Boundary terms in a cluster bound for the Hubbard model with correlated hopping on a chain with triangles, four-rings and four sites per cell at n = 1/2

Spin-½ electrons move on an infinite one-dimensional lattice with sites A, B, C and D in each cell. Each cell's bonds, with the far end's cell offset in brackets, are of five types:
  α: A–C, B–C
  β: A–D, B–D
  γ: C–D
  δ: C–A(1), C–B(1)
  ζ: D–D(1)
Coordination numbers are 3 for A and B, and 5 for C and D.

  H = Σ_bonds [−t T_ij + κ(X_ij + X_ji)] + Σ_sites U d_i,

with T_ij = Σ_σ (c†_iσ c_jσ + h.c.), n_i = n_i↑ + n_i↓, d_i = n_i↑ n_i↓ and X_ij = Σ_σ (c†_iσ c_jσ + h.c.) n_i,−σ. Here t = 1, κ = 0.6 and U = 12. There are n = 1/2 electrons per site, or 2 per cell, and e is the ground-state energy per site.

Take the clusters I = C0 A1 C1 D1 and II = C0 D0 A1 D1, with sites numbered 1 to 4 in that order. Sites are named by position, so B1 is site B of cell 1. Which equalities between the means of equivalent operators raise their lower bound on e most, starting from equal weights?

Bounds are rounded outwards (lower ones down, upper ones up). Gaps and percentages come from the printed numbers.

Averaging a ground state over the lattice's symmetries keeps its energy and gives equivalent terms equal means. The equivalent sites are A ~ B. So if a cluster operator h has the same total coefficient, for each type of term, as one cell of H − μ Σ n_i, then 4e − 2μ = ⟨h⟩, which is at least the lowest level λ of h over all sectors of particle number and Sᶻ. Each bound has its own best μ, and a cluster's means refer to a mixture of the lowest states of h with the right density. Cluster I has the bonds α 23, β 24, γ 34, δ 12. Cluster II has the bonds β 34, γ 12, δ 13, ζ 24. Equal weights on all their symmetric copies give
  h on I = −2 T_23 − (T_12 + T_24) − 0.5 T_34 + 12 d_2 + 4(d_1 + d_3 + d_4) + 1.2(X_23 + X_32) + 0.6(X_12 + X_21 + X_24 + X_42) + 0.3(X_34 + X_43) − μ[n_2 + (1/3)(n_1 + n_3 + n_4)],
  h on II = −(T_13 + T_24 + T_34) − 0.5 T_12 + 12 d_3 + 4(d_1 + d_2 + d_4) + 0.6(X_13 + X_24 + X_31 + X_34 + X_42 + X_43) + 0.3(X_12 + X_21) − μ[n_3 + (1/3)(n_1 + n_2 + n_4)],
and, adding the two λ, e ≥ −1.4300 at μ ≈ −0.12. The largest sector has 36 states. Some of the means that should agree are (uncertified)
  T_24 in I 0.738, T_34 in II 0.705;
  X_24 in I 0.077, X_34 in II 0.030;
  T_34 in I 0.799, T_12 in II 0.705;
  X_34 in I 0.095, X_12 in II 0.049;
  T_12 in I 0.738, T_13 in II 0.844;
  X_21 in I 0.066, X_31 in II 0.023;
  n_2 in I 0.514, n_3 in II 0.486;
  n_1 in I 0.452, n_3 in I 0.527, n_1 in II 0.502.

Upper bounds come from trial states. Uncorrelated sites, filled at random so as to minimize just the on-site terms, have energy 0. A Hartree–Fock state (local spins up to 0.28, a net spin of 0.25 per site) gives e ≤ −0.7296. Matrix-product states of bond dimension 16, 40 and 100 give e ≤ −0.9634, −0.9703 and −0.9705. A gap is the distance from a lower bound to −0.9705, relative to the energy 0.9705 gained over the uncorrelated sites.

If operators F and G are equivalent in the lattice, a multiple of F − G may be added to h, and the best one forces ⟨F⟩ = ⟨G⟩. We write S_i for the spin at i and Y_ij = Σ_σ (c†_iσ c_jσ + h.c.)(n_i,−σ − n_j,−σ)². For the five types of operator whose means disagree most, among simple ones on up to three orbitals, imposing just the most violated relation gives
  T_14 in I − T_14 in II, with mean 0.159: e ≥ −1.4249;
  n_1 n_4 in II − n_1 n_4 in I, with mean 0.133: e ≥ −1.4181;
  n_2 T_14 in I − n_3 T_14 in II, with mean 0.114: e ≥ −1.4232;
  T_13 in II − T_12 in I, with mean 0.106: e ≥ −1.4267;
  S_1·S_4 in I − S_1·S_4 in II, with mean 0.100: e ≥ −1.4181.
Each step below makes such trials and keeps the best, reoptimizing all coefficients. An arrow is a translation, and ~ another symmetry.
step | F | G | their sites | ⟨F⟩, ⟨G⟩ before | both after | lower bound | its rise as a share of the starting gap
1 | S_1·S_4 in I | S_1·S_4 in II | C0 D1 → C0 D1 | −0.086, −0.186 | −0.133 | −1.4181 | 2.6%
2 | n_2 T_14 in I | n_3 T_14 in II | A1 C0 D1 → A1 C0 D1 | 0.345, 0.233 | 0.298 | −1.4116 | 1.4%
3 | n_3 in II | n_2 in I | A1 → A1 | 0.552, 0.448 | 0.485 | −1.4051 | 1.4%
4 | Y_14 in II | Y_14 in I | C0 D1 → C0 D1 | 0.151, 0.065 | 0.107 | −1.4033 | 0.4%
5 | T_34 in I | T_12 in II | C1 D1 → C0 D0 | 0.845, 0.721 | 0.775 | −1.4002 | 0.7%
6 | Y_24 in I | Y_34 in II | A1 D1 → A1 D1 | 0.136, 0.074 | 0.102 | −1.3983 | 0.4%
7 | n_1 n_2 in I | n_1 n_3 in II | C0 A1 → C0 A1 | 0.181, 0.117 | 0.132 | −1.3963 | 0.4%
8 | n_2 n_4 in I | n_3 n_4 in II | A1 D1 → A1 D1 | 0.211, 0.151 | 0.159 | −1.3921 | 0.9%
9 | X_21 in II | X_43 in I | D0 C0 → D1 C1 | 0.094, 0.037 | 0.057 | −1.3888 | 0.7%

At step 3 the largest mismatch, 0.114 between T_34 in I and T_12 in II, would have gained 0.0028, against 0.0065 for the one kept. Steps 1, 2, 4, 6, 7 and 8 bring in operators that h did not contain. Rounded to three decimals, the final certificate, at μ = −0.164, adds to h
  1.419(S_1·S_4 in I − S_1·S_4 in II) + 0.134(n_2 T_14 in I − n_3 T_14 in II) + 1.073(n_3 in II − n_2 in I) + 0.408(Y_14 in II − Y_14 in I) + 0.447(T_34 in I − T_12 in II) + 0.399(Y_24 in I − Y_34 in II) + 1.071(n_1 n_2 in I − n_1 n_3 in II) + 0.887(n_2 n_4 in I − n_3 n_4 in II) + 0.461(X_21 in II − X_43 in I).
With 0, 1, 2, … electrons the lowest levels are about 0.00, −2.938, −2.987, −2.987, −0.48, 4.10, 9.88, 15.31, 30.34 on I; 0.00, −1.70, −2.240, −2.240, −1.52, 2.03, 5.51, 9.64, 18.97 on II. The proved minima give e ≥ [−2.9872 − 2.2402 − 0.164 × 2]/4 ≥ −1.3889. A separate certificate, not shown, has less rounded coefficients, and its own minima over all particle numbers give −1.3888.

Optimizing the weights of H's terms imposes 19 relations and gives −1.3935. Whole families, with P_ij = c†_i↑ c†_i↓ c_j↓ c_j↑ + h.c., S_ij = ½ c†_i σ c_j + h.c. (σ being the Pauli matrices) and R_kij = c†_k↑ c†_k↓ (c_i↓ c_j↑ + c_j↓ c_i↑) + h.c., add to that:
family | more relations | lower bound | share of that gap closed
+ n_i n_j | 4 | −1.3878 | 1.3%
+ S_k·S_ij | 3 | −1.3878 | 1.3%
+ S_i·S_j | 4 | −1.3878 | 1.3%
+ T_ij | 1 | −1.3886 | 1.2%
+ n_k T_ij | 3 | −1.3892 | 1.0%
+ X_ij | 2 | −1.3908 | 0.6%
+ Y_ij | 4 | −1.3909 | 0.6%
+ R_kij | 3 | −1.3914 | 0.5%
+ n_i d_j | 8 | −1.3927 | 0.2%
+ P_ij | 4 | −1.3929 | 0.1%
+ the families on up to two orbitals together | 31 | −1.3878 | 1.3%
+ the families on up to three orbitals together | 50 | −1.3878 | 1.3%
The first eight families' largest mismatches at the optimized weights are n_1 n_4 in II 0.223 against n_1 n_4 in I 0.172; S_3·S_14 in II −0.203 against S_2·S_14 in I −0.241; S_1·S_4 in I −0.128 against S_1·S_4 in II −0.165; T_14 in I 0.760 against T_14 in II 0.675; n_2 T_14 in I 0.321 against n_3 T_14 in II 0.270; X_14 in II 0.068 against X_14 in I 0.056; Y_14 in II 0.141 against Y_14 in I 0.117; R_314 in II 0.057 against R_214 in I 0.048.
The families d_i d_j, d_k T_ij, n_k S_i·S_j, n_k n_i n_j and d_k S_i·S_j, with 14 relations in all, gain next to nothing alone and have no row. The last row took <0.1 s from a warm start, and the nine chosen relations reach 98% of its gain over their starting point.

The gap 0.4173 of the best bound splits among the terms of H by the difference of their uncertified means:
term | coefficient per site | mean in the bound | in the best trial state | part of the gap
d_i on A and B | 6 | 0.0021 | 0.0008 | −0.0078
T_ij on α bonds | −0.5 | 0.7382 | 0.6002 | 0.0690
X_ij on α bonds with i on A and B | 0.3 | 0.0568 | 0.0237 | −0.0099
X_ij on α bonds with i on C | 0.3 | 0.0687 | 0.0348 | −0.0102
T_ij on β bonds | −0.5 | 0.7919 | 0.7064 | 0.0428
X_ij on β bonds with i on A and B | 0.3 | 0.0513 | 0.0295 | −0.0065
X_ij on β bonds with i on D | 0.3 | 0.0621 | 0.0409 | −0.0064
T_ij on γ bonds | −0.25 | 0.8023 | 0.6161 | 0.0466
T_ij on δ bonds | −0.5 | 0.7919 | 0.3822 | 0.2049
X_ij on δ bonds with i on C | 0.3 | 0.0620 | 0.0175 | −0.0134
X_ij on δ bonds with i on A and B | 0.3 | 0.0513 | 0.0137 | −0.0113
T_ij on ζ bonds | −0.25 | 0.8023 | 0.2046 | 0.1494
X_ij on ζ bonds | 0.15 | 0.0619 | 0.0071 | −0.0082
X_ij on ζ bonds | 0.15 | 0.0619 | 0.0072 | −0.0082
Four smaller terms, not listed, make up −0.0135.

Result: −1.3878 ≤ e ≤ −0.9705, a gap of 43%. The lower bound comes from adding the family n_i n_j, by a separate certificate that is not shown. The best mean-field energy found, −0.7296, is too high by 0.2409 to 0.6582.